The mixture A₂₀B₅ in a three-dimensional trap, with Gaussian forces

20 bosons A of mass 1 and five bosons B of mass 3 move in ℝ³, each with p²/2m + ½mx² (ħ = ω = 1). A pair at distance r has V = 0.1 exp(−r²) for AA, V = −0.1 exp(−r²) for AB and V = −0.1 exp(−r²) for BB. E is the ground-state energy.

Bounds, including those on the pairs' levels, are rounded outwards (lower ones down, upper ones up). The gap and percentages come from the printed numbers.

The total mass is 20 + 15 = 35. Post's identity makes H − 3/2 a sum of pair terms ½wp² + ½kr² + V, with k = mm′/35 and w = (m + m′)²/(35mm′). Bazley's projection certifies their levels.
pair | number | k | w | √(wk) | first order | level ≥
AA | 190 | 1/35 | 4/35 | 0.05714 | 0.0857 + 0.0192 | 0.1021
AB | 100 | 3/35 | 16/105 | 0.11429 | 0.1714 − 0.0281 | 0.1411
BB | 10 | 9/35 | 4/35 | 0.1714 | 0.2571 − 0.0465 | 0.2090
So E ≥ 1.5 + 190 × 0.1021 + 100 × 0.1411 + 10 × 0.2090 = 37.0990.

The internal kinetic energy of A₂₀ and B₅ can be reshared, since any normalized mix of pᵢ − P/N, pⱼ − P′/N′ and two species' relative momentum is conjugate to r, with P and P′ their total momenta. A share s from N bosons of total mass M gives like pairs w = 4s/M, and n unlike pairs √w = Σ√(s(N − 1)²/Mn) + √((M + M′)²/35MM′n). A gives 0.4 (was 4/7) to AA and 0.6 (was 3/7) to AB; B gives 0.58 (was 4/7) to AB and 0.42 (was 3/7) to BB (0.32 s to optimize).
pair | w, rounded down | √(wk) | first order | level ≥
AA | 0.4 × 1/5 ≥ 0.080000 | 0.04781 | 0.0717 + 0.0229 | 0.0906
AB | [√(0.6 × 361/2000) + √(0.58 × 4/375) + √(7/6000)]² ≥ 0.19527 | 0.1294 | 0.1941 − 0.0252 | 0.1671
BB | 0.42 × 4/15 ≥ 0.11200 | 0.1697 | 0.2546 − 0.0468 | 0.2061
Now E ≥ 1.5 + 190 × 0.0906 + 100 × 0.1671 + 10 × 0.2061 = 37.4850.

From above take exp(−½Σar²), with a = 0.023 for AA, 0.097 for AB and 0.29 for BB. A pair has ⟨r²⟩ = (3/2)R and ⟨exp(−r²)⟩ = (1 + R)^(−3/2), where R is its resistance in a network of conductances a. Modes within A have stiffness 20 × 0.023 + 5 × 0.097 = 0.945 and within B have stiffness 20 × 0.097 + 5 × 0.29 = 3.39. Energies are rounded up.
pair | R | (3/4)a(1/m + 1/m′) | (3/4)kR | ⟨V⟩ | all such pairs
AA | 2/0.945 ≈ 2.1164 | 0.034500 | 0.045352 | 0.018177 | 18.625510
AB | (19/20)/0.945 + (4/5)/3.39 + 1/9.700 ≈ 1.34437 | 0.097000 | 0.086424 | −0.027858 | 15.556600
BB | 2/3.39 ≈ 0.589971 | 0.145000 | 0.113781 | −0.049878 | 2.089030
With the centre of mass, E ≤ 37.7712.

So 37.4850 ≤ E ≤ 37.7712. The gap 0.2862 is 4.2% of the trial state's Σ|⟨V⟩| = 6.74, and resharing closed 57% of Post's. Gaussians of the unrounded widths overshoot the reshared levels by totals of 0.2430 for AA, 0.0404 for AB and 0.0018 for BB, leaving 0.0010 for the trial state's extra kinetic energy and rounding. Whether E is above the free 37.5 stays open.

Changing only AB gives:
V for AB | A's share to AB | Post | reshared | upper
0.1 exp(−r²) | 0.45 | 42.719 | 42.761 | 43.023
−0.05 exp(−r²) | 0.56 | 38.669 | 38.886 | 39.140
−0.2 exp(−r²) | 0.67 | 33.639 | 34.492 | 34.915